Anticommutation bounds for the Γ model on a heptagonal prism

With Pauli matrices X, Y, Z on 14 sites, H is the sum of
−YᵢZⱼ − ZᵢYⱼ on i–j = 1–7, 2–9, 3–10, 4–11, 5–6, 8–14, 12–13
−XᵢZⱼ − ZᵢXⱼ on i–j = 1–2, 3–4, 5–12, 6–7, 8–9, 10–11, 13–14
−XᵢYⱼ − YᵢXⱼ on i–j = 1–8, 2–3, 4–5, 6–13, 7–14, 9–10, 11–12
Bound its lowest eigenvalue E₀.

Bounds, including those on the stars' eigenvalues, are rounded outwards (lower ones down, upper ones up). Percentages come from the printed bounds.

The 42 terms alone give E₀ ≥ −42×1 = −42. If strings P anticommute in pairs, (Σ cP)² = Σ c². Split H into such groups, and add up their minima:
  −Y₁Z₇ − Z₁X₂ − X₁Y₈ ≥ −√3
  −Z₁Y₇ − X₆Z₇ − X₇Y₁₄ ≥ −√3
  −Y₂Z₉ − X₁Z₂ − X₂Y₃ ≥ −√3
  −Z₂Y₉ − X₈Z₉ − X₉Y₁₀ ≥ −√3
  −Y₃Z₁₀ − Z₃X₄ − Y₂X₃ ≥ −√3
  −Z₃Y₁₀ − Z₁₀X₁₁ − Y₉X₁₀ ≥ −√3
  −Y₄Z₁₁ − X₃Z₄ − X₄Y₅ ≥ −√3
  −Z₄Y₁₁ − X₁₀Z₁₁ − X₁₁Y₁₂ ≥ −√3
  −Y₅Z₆ − Z₅X₁₂ − Y₄X₅ ≥ −√3
  −Z₅Y₆ − Z₆X₇ − X₆Y₁₃ ≥ −√3
  −Y₈Z₁₄ − Z₈X₉ − Y₁X₈ ≥ −√3
  −Z₈Y₁₄ − X₁₃Z₁₄ − Y₇X₁₄ ≥ −√3
  −Y₁₂Z₁₃ − X₅Z₁₂ − Y₁₁X₁₂ ≥ −√3
  −Z₁₂Y₁₃ − Z₁₃X₁₄ − Y₆X₁₃ ≥ −√3
So E₀ ≥ −14×√3 ≥ −24.249.

Or split H into stars, each with half of each of one site's bonds. Their lowest eigenvalues are at least −1.708 for {1…14}, so E₀ ≥ −23.912.

From above, take a stabilizer state with Y₁Z₇ = Z₁Y₇ = Y₈Z₁₄ = Z₈Y₁₄ = X₂Y₃ = Y₂X₃ = X₄Y₅ = Y₄X₅ = X₆Y₁₃ = Y₆X₁₃ = X₉Y₁₀ = Y₉X₁₀ = X₁₁Y₁₂ = Y₁₁X₁₂ = +1. The other 28 terms average 0, as each anticommutes with one of these (Y₂Z₉ with X₂Y₃, Z₂Y₉ with X₂Y₃, Y₃Z₁₀ with Y₂X₃, Z₃Y₁₀ with X₂Y₃, Y₄Z₁₁ with X₄Y₅, Z₄Y₁₁ with X₄Y₅, Y₅Z₆ with Y₄X₅, Z₅Y₆ with X₄Y₅, …). So E₀ ≤ −14×1 = −14.

A Lanczos vector on 16,384 states certifies E₀ ≤ −20.69031. Relative to that upper bound, the groups are 17% off, the stars 16% and the stabilizer state 32%. A moment bound minimizes ⟨H⟩ requiring only ⟨O†O⟩ ≥ 0, for O in the span of 1 and:
  the 42 single Paulis (420 moments after symmetry): E₀ ≥ −41.586, 101% off
  the 42 terms, knowing only which anticommute (Lovász): E₀ ≥ −24.249, 17% off
  the terms, with their true products (399 moments): E₀ ≥ −24.249, 17% off

Uncertified means of each type of term:
term | Lovász | last relaxation | a ground state
YZ | 0.577 | 0.577 | 0.503
ZY | 0.577 | 0.577 | 0.504
XZ | 0.577 | 0.577 | 0.463
ZX | 0.577 | 0.577 | 0.479
XY | 0.577 | 0.577 | 0.511
YX | 0.577 | 0.577 | 0.496